The first gap of a non-separable two-dimensional optical lattice, without searching the zone

An atom in the infinite continuum has H = −(∂x² + ∂y²) + V, of period 2π in each coordinate, with

V = −2 C₁ − 2 C₂ − 0.3 C₃
C₁ = cos x
C₂ = cos y
C₃ = cos 2x cos y

All quantities are dimensionless, and Eₙ(k) is the nth Bloch level. Bound Δ = min E₂(k) − max E₁(k).

Bounds are rounded outwards (lower ones down, upper ones up). Percentages and bounds on Δ come from the printed numbers.

First compare with separable potentials. For factors in [−1, 1], a product falls short of 1 by at most the sum of their shortfalls, and is at most the mean of their squares. Both bounds are exact at the origin:

−1 + cos 2x + cos y ≤ C₃ ≤ 1/2 + (1/4) cos 4x + (1/4) cos 2y
V ≥ V₋ = −0.15 − 2 cos x − 0.075 cos 4x − 2 cos y − 0.075 cos 2y
V ≤ V₊ = 0.3 − 2 cos x − 0.3 cos 2x − 2.3 cos y

Their bands are sums of one-dimensional bands, whose edges are periodic or antiperiodic levels. Leaving out the constants:

axis | V₋: band 1 starts above | V₋: band 2 starts above | V₊: band 1 ends below
x | −1.072 | 0.583 | −1.170
y | −1.095 | 0.607 | −1.292

So E₁ ≤ 0.3 − 1.17 − 1.292 = −2.162 and, exciting along x, E₂ ≥ −0.15 + 0.583 − 1.095 = −0.662. That proves Δ ≥ 1.5.

Next put walls at x, y = ±π. Every Bloch state is allowed by free (Neumann) walls, and every state within hard (Dirichlet) walls obeys any Bloch condition. So at all k, E₂ is at least the second free level N₂, and E₁ at most the first hard level D₁. The box's states separate by parity. Term by term, V ≥ v = −(2×1 + 2×1 + 0.3×1) = −4.3.

The factor cosⁿ(x/2) vanishes on the walls, and has ⟨−∂x²⟩ = n²/(8n − 4) and ⟨cos hx⟩ = n!²/[(n − h)!(n + h)!]. The product with n = 4 and 3 has kinetic energy 4/7 + 9/20, and ⟨C₁⟩ = 4/5, ⟨C₂⟩ = 3/4 and ⟨C₃⟩ = 3/10. So D₁ ≤ −2.168, which with the bound from V₋ gives Δ ≥ 1.506.

N₂ is the least of the second all-even free level and the other parities' lowest ones.

In large bases of sines and cosines, Ritz's method and a Schur complement, with V ≥ −4.3 on the omitted functions, give:

walls | first function | its energy | lowest level | second level
free | 1 | 0 | [−2.218, −2.217] | [0.612, 0.613]
free | sin(y/2) | 1.25 | [−0.51023, −0.51022] | –
free | sin(x/2) | 1.25 | [−0.412, −0.411] | –
free | sin(x/2) sin(y/2) | 2.5 | [1.175, 1.176] | –
hard | cos(x/2) cos(y/2) | −1.5 | [−2.20870, −2.20869] | –

So N₂ ≥ −0.51023, from the sin(y/2) level, D₁ ≤ −2.20869, and Δ ≥ 1.69846. Conversely, E₂ ≤ −0.51022 at k = (0, 1/2) and E₁ ≥ −2.20870 at (1/2, 1/2), so Δ ≤ 1.69848. Reflected in the walls, a box's states are Bloch states, and here the walls lose nothing within the precision. Smaller bases, with at least one function for each level, fall short of that upper bound on Δ as follows.

kinetic energy up to | free functions | N₂ ≥ | D₁ ≤ | Δ ≥ | relative shortfall | time
1 | 6 | −3.54 | −1.49 | −2.05 | 221% | 7 ms
2.5 | 13 | −2.07 | −2.10 | 0.03 | 98% | 18 ms
5 | 22 | −0.64 | −2.16 | 1.52 | 11% | 8 ms
10 | 39 | −0.5137 | −2.2075 | 1.6938 | 0.28% | 10 ms
20 | 71 | −0.51023 | −2.20868 | 1.69845 | 0.0018% | 10 ms

Moving one pair of walls to 0 and 2π gives N₂ ≥ −2.214 and D₁ ≤ −0.405 for x; N₂ ≥ −2.214 and D₁ ≤ −0.505 for y. Each of these fails to separate the bands.